Completing the square for a well with exponential walls

(a) A particle on the line has H = −d²/dx² + V with V = 9e^(−2x) + (1/4)e^x + (1/2)e^(2x) (ħ²/2m = 1). E₀ is its lowest energy. Bound E₀ from below by factorizing H, and from above by a trial state.
(b) As in (a), with V = 9e^(−2x) + 2e^x + (1/2)e^(2x).
(c) As in (a), with V = 9e^(−2x) + 9e^x + (1/2)e^(2x).

Bounds are rounded outwards (lower ones down, upper ones up). Gaps, and the percentages by which bounds miss, come from the rounded numbers as printed.

(a) Put y = e^(−x) > 0, so that y′ = −y and V = 9y² + 1/(4y) + 1/(2y²).

For real W(x), integrating ‖ψ′ + Wψ‖² by parts gives H = A†A + U, with A = d/dx + W and U = V + W′ − W². As A†A ≥ 0, E₀ ≥ inf U, and a number lies under U if the difference can be written with no negative term.

With W = ay, U = (9 − a²)y² − ay + 1/(4y) + 1/(2y²), and inf U is largest near a = −0.999. For W = −y,
  W′ = y and W² = y²
  U = 8y² + y + 1/(4y) + 1/(2y²)
  y²(U − 5) = 8y⁴ + y³ − 5y² + y/4 + 1/2 = (y − 1/2)²(8y² + 9y + 2) ≥ 0
so E₀ ≥ 5.

With W = by + a/y, U = (9 − b²)y² − by − 2ab + (a + 1/4)/y + (1/2 − a²)/y², and inf U is largest near a = 0.707 and b = −3.00. For W = 7/(10y) − 3y,
  W′ = 3y + 7/(10y) and W² = 9y² − 21/5 + 49/(100y²)
  U = 3y + 21/5 + 19/(20y) + 1/(100y²)
  y²(U − 121/16) = 3y³ − 269y²/80 + 19y/20 + 1/100 = 3y(y − 269/480)² + 599y/76800 + 1/100 ≥ 0
so E₀ ≥ 121/16 > 7.56.

Upper bound. The mean energy of any trial state is at least E₀. Take ψ = φ = y⁴ e^(−7y), so that ψ′/φ = 7y − 4. Averaging over the normalized φ², ⟨yⁿ⁺¹⟩/⟨yⁿ⟩ = (n + 8)/14, so ⟨1/y²⟩ = 14/3, ⟨1/y⟩ = 2, ⟨y⟩ = 4/7 and ⟨y²⟩ = 18/49. Then
  kinetic = ⟨49y² − 56y + 16⟩ = 18 − 32 + 16 = 2
  potential = ⟨9y² + 1/(4y) + 1/(2y²)⟩ = 162/49 + 1/2 + 7/3 = 1805/294
and E₀ ≤ 2 + 1805/294 = 2393/294 < 8.14.

So 7.56 ≤ E₀ ≤ 8.14, a gap of 18% of the zero-point energy (3.19). Numerically (uncertified) E₀ ≈ 7.936. On the same scale the lower bounds 5.00 and 7.56 miss it by 92% and 12%, and the upper by 6.4%. In the numerical state, and for the last W, ⟨A†A⟩ makes up 5% of E₀ − 121/16 and ⟨U − 121/16⟩ the other 95%.

(b) Put y = e^(−x) > 0, so that y′ = −y and V = 9y² + 2/y + 1/(2y²).

With W = ay, U = (9 − a²)y² − ay + 2/y + 1/(2y²), and inf U is largest near a = −0.847. For W = −y,
  W′ = y and W² = y²
  U = 8y² + y + 2/y + 1/(2y²)
  y²(U − 49/6) = 8y⁴ + y³ − 49y²/6 + 2y + 1/2 = (y − 3/5)²(8y² + 53y/5 + 143/150) + (18/25)(y − 7/15)² ≥ 0
so E₀ ≥ 49/6 > 8.16.

With W = by + a/y, U = (9 − b²)y² − by − 2ab + (a + 2)/y + (1/2 − a²)/y², and inf U is largest near a = 0.707 and b = −2.44. For W = 2/(3y) − 5y/2,
  W′ = 5y/2 + 2/(3y) and W² = 25y²/4 − 10/3 + 4/(9y²)
  U = 11y²/4 + 5y/2 + 10/3 + 8/(3y) + 1/(18y²)
  y²(U − 41/4) = 11y⁴/4 + 5y³/2 − 83y²/12 + 8y/3 + 1/18 = (y − 2/3)²(11y²/4 + 37y/6 + 1/12) + y/27 + 1/54 ≥ 0
so E₀ ≥ 41/4 = 10.25.

With W = ky + b + a/y, U = (9 − k²)y² − (2bk + k)y − 2ak − b² + (−2ab + a + 2)/y + (1/2 − a²)/y², and inf U is largest near a = 0.707, b = 0.502 and k = −3.00. For W = −3y + 1/2 + 7/(10y),
  W′ = 3y + 7/(10y) and W² = 9y² − 3y − 79/20 + 7/(10y) + 49/(100y²)
  U = 6y + 79/20 + 2/y + 1/(100y²)
  y²(U − 87/8) = 6y³ − 277y²/40 + 2y + 1/100 = 6y(y − 277/480)² + 71y/38400 + 1/100 ≥ 0
so E₀ ≥ 87/8 > 10.87.

Upper bound. Take ψ = φ = y^(7/2) e^(−11y/2), so that ψ′/φ = 11y/2 − 7/2. Averaging over the normalized φ², ⟨yⁿ⁺¹⟩/⟨yⁿ⟩ = (n + 7)/11, so ⟨1/y²⟩ = 121/30, ⟨1/y⟩ = 11/6, ⟨y⟩ = 7/11 and ⟨y²⟩ = 56/121. Then
  kinetic = ⟨121y²/4 − 77y/2 + 49/4⟩ = 14 − 49/2 + 49/4 = 7/4
  potential = ⟨9y² + 2/y + 1/(2y²)⟩ = 504/121 + 11/3 + 121/60 = 71501/7260
and E₀ ≤ 7/4 + 71501/7260 = 42103/3630 < 11.60.

So 10.87 ≤ E₀ ≤ 11.60, a gap of 21% of the zero-point energy (3.49). Numerically (uncertified) E₀ ≈ 11.446. On the same scale the lower bounds 8.16, 10.25 and 10.87 miss it by 94%, 34% and 17%, and the upper by 4.4%. In the numerical state, and for the last W, ⟨A†A⟩ makes up 7% of E₀ − 87/8 and ⟨U − 87/8⟩ the other 93%.

(c) Put y = e^(−x) > 0, so that y′ = −y and V = 9y² + 9/y + 1/(2y²).

With W = ay, U = (9 − a²)y² − ay + 9/y + 1/(2y²), and inf U is largest near a = −0.604. For W = −y,
  W′ = y and W² = y²
  U = 8y² + y + 9/y + 1/(2y²)
  y²(U − 107/6) = 8y⁴ + y³ − 107y²/6 + 9y + 1/2 = y(y − 5/6)²(8y + 43/3) + (1/2)(y − 1)² + 5y/108 ≥ 0
so E₀ ≥ 107/6 > 17.83.

With W = by + a, U = (9 − b²)y² − (2ab + b)y − a² + 9/y + 1/(2y²), and inf U is largest near a = 2.33 and b = −3.00. For W = 2 − 3y,
  W′ = 3y and W² = 9y² − 12y + 4
  U = 15y − 4 + 9/y + 1/(2y²)
  y²(U − 494/25) = 15y³ − 594y²/25 + 9y + 1/2 = 15y(y − 4/5)² + (6/25)(y − 5/4)² + 1/8 ≥ 0
so E₀ ≥ 494/25 = 19.76.

With W = ky + b + a/y, U = (9 − k²)y² − (2bk + k)y − 2ak − b² + (−2ab + a + 9)/y + (1/2 − a²)/y², and inf U is largest near a = 0.707, b = 1.50 and k = −3.00. For W = −3y + 5/3 + 2/(3y),
  W′ = 3y + 2/(3y) and W² = 9y² − 10y − 11/9 + 20/(9y) + 4/(9y²)
  U = 13y + 11/9 + 67/(9y) + 1/(18y²)
  y²(U − 125/6) = 13y³ − 353y²/18 + 67y/9 + 1/18 = 13y(y − 353/468)² + 815y/16848 + 1/18 ≥ 0
so E₀ ≥ 125/6 > 20.83.

Upper bound. Take ψ = φ = y⁵ e^(−6y), so that ψ′/φ = 6y − 5. Averaging over the normalized φ², ⟨yⁿ⁺¹⟩/⟨yⁿ⟩ = (n + 10)/12, so ⟨1/y²⟩ = 2, ⟨1/y⟩ = 4/3, ⟨y⟩ = 5/6 and ⟨y²⟩ = 55/72. Then
  kinetic = ⟨36y² − 60y + 25⟩ = 55/2 − 50 + 25 = 5/2
  potential = ⟨9y² + 9/y + 1/(2y²)⟩ = 55/8 + 12 + 1 = 159/8
and E₀ ≤ 5/2 + 159/8 = 179/8 < 22.38.

So 20.83 ≤ E₀ ≤ 22.38, a gap of 34% of the zero-point energy (4.52). Numerically (uncertified) E₀ ≈ 22.294. On the same scale the lower bounds 17.83, 19.76 and 20.83 miss it by 99%, 56% and 32%, and the upper by 1.9%. In the numerical state, and for the last W, ⟨A†A⟩ makes up 12% of E₀ − 125/6 and ⟨U − 125/6⟩ the other 88%.